Quantum Max Cut on a graph with 7 vertices and 13 edges

On 7 qubits, hᵢⱼ = (1 − SWAPᵢⱼ)/2 projects on a singlet. Bound the top eigenvalue λ of Σ hᵢⱼ over the 13 edges 1–2, 2–3, 2–4, 2–5, 2–6, 2–7, 3–4, 3–6, 4–5, 4–6, 4–7, 5–6, 6–7.

Bounds are rounded outwards (lower ones down, upper ones up). Percentages come from the printed bounds, and the share of λ that the matching achieves is rounded down.

Any state's score bounds λ from below. A maximum cut, {1,3,5,7} | {2,4,6}, misses 2–4, 2–6, 4–6, and scores 10/2 as a product state. Singlets on the matching 2–7, 3–6, 4–5 leave 1/4 on the other edges, and score 3 + 10/4 = 5.5.

From above, a star of d edges has Σh ≤ (d+1)/2, so the positive parts of 2⟨h⟩ − 1 form a fractional matching. Its dual, yᵢ + yⱼ ≥ 1 with y = 1 on {2,4,6} (0 elsewhere), gives λ ≤ (13 + 3)/2 = 8.

Squares of Hermitian operators are nonnegative, and expand by h² = h and {hᵢⱼ, hᵢₖ} = (hᵢⱼ + hᵢₖ − hⱼₖ)/2. Images are under the 12 symmetries generated by (5 7), (4 6) and (3 5).
  (10 − 6h₁₂ − 3(h₂₃ + h₂₅ + h₂₇) − (h₂₄ + h₂₆))² ≤ 100 − 51h₁₂ − 30(h₂₃ + h₂₅ + h₂₇) − 11(h₂₄ + h₂₆) − 1.5(h₃₄ + h₃₆ + h₄₅ + h₄₇ + h₅₆ + h₆₇) − 0.5h₄₆ (non-edges dropped), weight 4
  (6 − 2h₂₄ − 3(h₃₄ + h₄₅ + h₄₇) − 4h₄₆)² = 36 − 7h₂₄ − 9(h₃₄ + h₄₅ + h₄₇) − 10h₄₆ − 3(h₂₃ + h₂₅ + h₂₇) − 4h₂₆ − 4.5(h₃₅ + h₃₇ + h₅₇) − 6(h₃₆ + h₅₆ + h₆₇), weight 9, 2 images
  (9 − 4(h₂₄ + h₃₄ + h₄₅ + h₄₇) − 5h₄₆)² = 81 − 22(h₂₄ + h₃₄ + h₄₅ + h₄₇) − 25h₄₆ − 8(h₂₃ + h₂₅ + h₂₇ + h₃₅ + h₃₇ + h₅₇) − 10(h₂₆ + h₃₆ + h₅₆ + h₆₇), weight 2, 2 images
The weighted sum is ≥ 0, with constant 4×100 + 2×9×36 + 2×2×81 = 1372. Dropping non-edges, each coefficient of −h should reach 205:
  1–2: 4×51 = 204, short by 1
  2–3, 2–5, 2–7: 4×30 + 2×9×3 + 2×2×8 = 206
  2–4, 2–6: 4×11 + 9×7 + 9×4 + 2×22 + 2×10 = 207
  3–4, 3–6, 4–5, 4–7, 5–6, 6–7: 4×1.5 + 9×9 + 9×6 + 2×22 + 2×10 = 205
  4–6: 4×0.5 + 2×9×10 + 2×2×25 = 282
Since h ≤ 1, λ ≤ (1372 + 1)/205 < 6.6976.

Diagonalization certifies 6.49999 ≤ λ ≤ 6.50001. Measured from the lower end, the stars are 23% off and these squares 3.0%. At level k of a hierarchy, a semidefinite program finds the best sum of squares of degree-k polynomials in Paulis or swaps:
  Pauli level 1 (8 moments): λ ≤ 8.5001, 31% off
  swap level 1 (28 moments): λ ≤ 6.50001, <0.001% off
  Pauli level 2 (28 moments): λ ≤ 6.50001, <0.001% off
  swap level 2 (44 moments, 0.2 s): λ ≤ 6.50001, <0.001% off

Total spin 7/2 scores 0. For each lower total spin S, the top eigenvalue, and its bound from swap level 1 with ⟨hS²⟩ = S(S+1)⟨h⟩ imposed:
  S = 5/2, irrep [6,1], dimension 7 − 1 = 6: 3.5; bound 3.501
  S = 3/2, irrep [5,2], dimension 21 − 7 = 14: 5.5; bound 5.501
  S = 1/2, irrep [4,3], dimension 35 − 21 = 14: 6.5; bound 6.501
Only S = 1/2 has a bound reaching λ.

By the printed squares alone, the matching achieves 5.5/6.6976 ≥ 82.1% of λ.